H at 1.5 bohr from a hard wall, in a magnetic field of 5: a short moment bootstrap, with its complete proof

An electron moves at distance r from a nucleus of charge 1 fixed at the origin. A magnetic field of strength 5 is parallel to z. In the symmetric gauge, and with spin left out, it adds 5²/8 times the squared distance from the axis. A hard wall confines it to z ≥ −1.5. E is the lowest level with angular momentum 0 about the z axis. In atomic units
  H = −∇²/2 + V, with V = 25(r² − z²)/8 − 1/r.
A large variational calculation gives a computed E, which guides the searches but is not used in the proofs. The task is to bound E from both sides without a basis set, by a proof that can be checked by hand.

The configurations are |z| ≤ r with z ≥ −1.5. The lowest state is unique and has no nodes, so it is a function of r and z. With Δ = ∇²,
  |∇r|² = 1, |∇z|² = 1, ∇r·∇z = z/r, Δr = 2/r, Δz = 0.

Let ψ be the lowest state, ⟨X⟩ the mean of X with weight |ψ|², and g = ∇ ln ψ. For any function f, ⟨f(H − E)⟩ = 0, which after integrating by parts reads
  ⟨f|g|²/2 + f(V − E) − Δf/4⟩ = 0.
For any vector field Y, integrating by parts gives
  ⟨Y·g + div Y/2⟩ = 0,
where div(h∇v) = ∇h·∇v + hΔv. Here Y and ∇f must stay bounded near the charges, have no jumps, and grow at most like a power, so that no boundary term is left. The bootstrap keeps a few of these identities, forgets that they come from a wave function, and allows any probability distribution of the configuration and of g that satisfies them. The bound is the lowest energy of any allowed distribution. An identity that this distribution already satisfies can't improve it alone. One that it violates may not either, if other distributions tie with it. To prove a bound, add the identities with multipliers, so that f and Y become sums. Completing the square in g gives
  ⟨f(V − E) − Δf/4 + div Y/2 − |Y|²/(2f)⟩ ≤ 0, provided that f ≥ 0.
So if the function in these brackets is nowhere negative with E₀ in place of E, then (E − E₀)⟨f⟩ ≥ 0, and E ≥ E₀. “Proved” means that this was verified rigorously for all configurations by Bernstein subdivision. Proved bounds are rounded outwards. Limits are for ε → 0⁺, and a vanishing probability can still add to a mean that is large there. The distributions are rounded, so they meet even the kept identities only to within about 3% of their terms.

Each round scans a list of 18 simple identities for single additions, taking each f with its matching Y. It also looks for groups, by adding all the identities up to some degree and, if they gain, dropping the least useful in turn. It sets aside additions that gain too little, are numerically doubtful, or would bring more than 6 new identities or 11 in all. Of the rest it keeps the one with the largest estimate of ln(old gap/new gap)/(n + 1), even if another has a better bound. Here n is the number of identities added, and the gap is to the computed E. Any other additions shown are picked afterwards, and only if their bounds are worse and don't nearly tie. The tests on the distributions also come afterwards, and play no part in the choice.

Start with (1) and (2):
  (1) f = 1: ⟨|g|²⟩/2 + 25⟨r² − z²⟩/8 − ⟨1/r⟩ − E = 0.
  (2) Y = ∇r: ⟨∇r·g⟩ + ⟨1/r⟩ = 0.
With f = 1 and Y = ∇r, E ≥ −0.5 is proved.
The allowed distribution with the lowest energy is about this one (computed), which no wave function has:
  probability 1 at r = 1, z = 1 (along +z), with g = −∇r

Round 1. Some of the candidate identities, tested on this distribution with E = −0.5:
  (3) f = z: ⟨z|g|²⟩/2 + 25⟨z(r² − z²)⟩/8 − ⟨z/r⟩ − E⟨z⟩ = 0.
    Here the left side is 0.50 + 0 − 1.00 + 0.50 ≈ 0.00.
  (4) Y = z∇z: ⟨z∇z·g⟩ + 1/2 = 0.
    Here the left side is −1.00 + 0.50 ≈ −0.50.
  (5) Y = r∇r: ⟨r∇r·g⟩ + 3/2 = 0.
    Here the left side is −1.00 + 1.50 ≈ 0.50.
  (6) Y = z∇r: ⟨z∇r·g⟩ + 3⟨z/r⟩/2 = 0.
    Here the left side is −1.00 + 1.50 ≈ 0.50.
  (7) Y = ∇z: ⟨∇z·g⟩ = 0.
    Here the left side is −1.00.
Adding identities to those kept so far would give (computed):
  (3), (4) and (5): E ≥ 0.77
  (3) and (6): no gain (meaning under about 1% of what is left to gain)
  (7): no gain
Keep (3), (4) and (5). Leaving one of them out would give, for example (computed):
  (3) and (4) alone: E ≥ −0.46
  (3) and (5) alone: no gain
With none left out, the optimum is near f = 1 and Y = (1 + 1.72r)∇r − 1.72z∇z.
The search goes on, and adds identities in one more round. A short proof is then sought for each round in turn, from the last back, and this is the latest round that gives one. The best bound proved along the way, by Bernstein subdivision, is E ≥ 0.86, with f = 1 and Y = (1 + 1.8r − 0.21z)∇r − 1.59z∇z.

No short proof is found for E₀ = 0.7, so settle for E₀ = 0.6. Try larger and larger scales for the multipliers, rounding them to whole numbers one at a time and optimizing the rest again. The shortest proof found has f = 2 and Y = (2 + 3r)∇r − 3z∇z. Then
  Δf = 0
  div Y = 4/r + 6
  |Y|² = (2 + 3r)² − 6z²(2 + 3r)/r + 9z²
  U = f(V − E₀) − Δf/4 + div Y/2 = 6.25(r² − z²) + 1.8
No term of f is negative, so it remains to show that 2fU ≥ |Y|². Multiply by D = 10r, which is positive:
  2DU = 36r + 125r³ − 125rz²
  D|Y|² = 40r + 120r² − 120z² + 90r³ − 90rz²
  N = D(2fU − |Y|²) = 32r − 120r² + 120z² + 160r³ − 160rz²
First put r = v + w and z = v, with v ≥ 0 and w ≥ 0. Then
  N = 32v + 32w − 240vw − 120w² + 320v²w + 480vw² + 160w³ = 8wN₁ + 16vN₂ + 320v²w
  N₁ = 4 − 15w + 20w²
    Its terms come closest to cancelling near w = 0.45, so try simple squares, including some that are small there, and choose among them by linear programming:
    = 2(4 − 9w)²/9 + 4/9 + w + 2w²
  N₂ = 2 − 15w + 30w²
    Its terms come closest to cancelling near w = 0.26, so try simple squares, including some that are small there, and choose among them by linear programming:
    = 15(1 − 4w)²/8 + 1/8
For the remaining configurations put r = 3v/2 + w and z = −3v/2, with 0 ≤ v ≤ 1 and w ≥ 0. Then
  N = 48v + 32w − 360vw − 120w² + 720v²w + 720vw² + 160w³ = 8wN₁ + 24vN₂ + 720v²w
  N₁ = 4 − 15w + 20w²
    Its terms come closest to cancelling near w = 0.45, so try simple squares, including some that are small there, and choose among them by linear programming:
    = 2(4 − 9w)²/9 + 4/9 + w + 2w²
  N₂ = 2 − 15w + 30w²
    Its terms come closest to cancelling near w = 0.26, so try simple squares, including some that are small there, and choose among them by linear programming:
    = 15(1 − 4w)²/8 + 1/8
In the final forms, every term is a product of squares and of factors that are nonnegative in the allowed ranges, so N ≥ 0 everywhere, and E ≥ 0.6.

For an upper bound, try ψ = P exp(−S), with S = α(r + z) and P equal to (1.5 + z) times a polynomial. With the parameters optimized (computed), a constant polynomial gives 2.106. Add up to three more terms, one at a time, for as long as each closes at least 5% of the gap to the computed E and leaves the working short.
For the first of them, 11 candidates are tried. The best, and a few of those that do clearly worse, would give:
  (r − z)²: 1.799
  r²z: 1.897
  z²: 2.053
  r: 1.680
  r − z: 1.662
Keep r − z.
The other 10 are tried for the next term, and are listed in the same way:
  z: 1.638
  z²: 1.509
  r²: 1.654
  r²z: 1.598
  r² − z²: 1.629
Keep z².
The other nine are tried for the next term, and are listed in the same way:
  r: 1.498
  (r − z)²: 1.482
  rz: 1.504
Keep (r − z)².

Take S = 3(r + z)/2 and P = (19 + (r − z)² − 10r + 10z + 5z²)(1.5 + z). By the variational principle E ≤ ⟨WP² + |∇P|²/2⟩/⟨P²⟩, where ⟨X⟩ is now the mean of X with weight exp(−2S). Here
  W = V + ΔS/2 − |∇S|²/2 = 1/(2r) − 9/4 − 9z/(4r) + 25r²/8 − 25z²/8
  P² = 3249/4 − 855r + 1938z + 621r²/2 − 1761rz + 2239z² − 45r³ + 549r²z − 1568rz² + 1634z³ + 9r⁴/4 − 69r³z + 354r²z² − 810rz³ + 769z⁴ + 3r⁴z − 32r³z² + 108r²z³ − 232rz⁴ + 228z⁵ + r⁴z² − 4r³z³ + 16r²z⁴ − 24rz⁵ + 36z⁶
  |∇P|²/2 = 1381/2 − 510z/r − 487r − 1012z²/r + 1784z + 123r² − 753rz − 832z³/r + 3719z²/2 − 13r³ + 99r²z − 469rz² − 310z⁴/r + 918z³ + r⁴/2 − 4r³z + 30r²z² − 86rz³ − 36z⁵/r + 208z⁴
Put r = v + w and z = v − w. The volume element is proportional to v + w, with w from 0 to 1.5 + v and v from 0 to ∞. Every integrand is then a polynomial times an exponential, and ∫vⁿ exp(−kv) = n!/kⁿ⁺¹.
With the exact means, ⟨P²⟩ ≈ 75.460 and ⟨WP² + |∇P|²/2⟩ ≈ 112.22, which proves E ≤ 1.488.

Together, 0.6 ≤ E ≤ 1.488, a window of 0.888.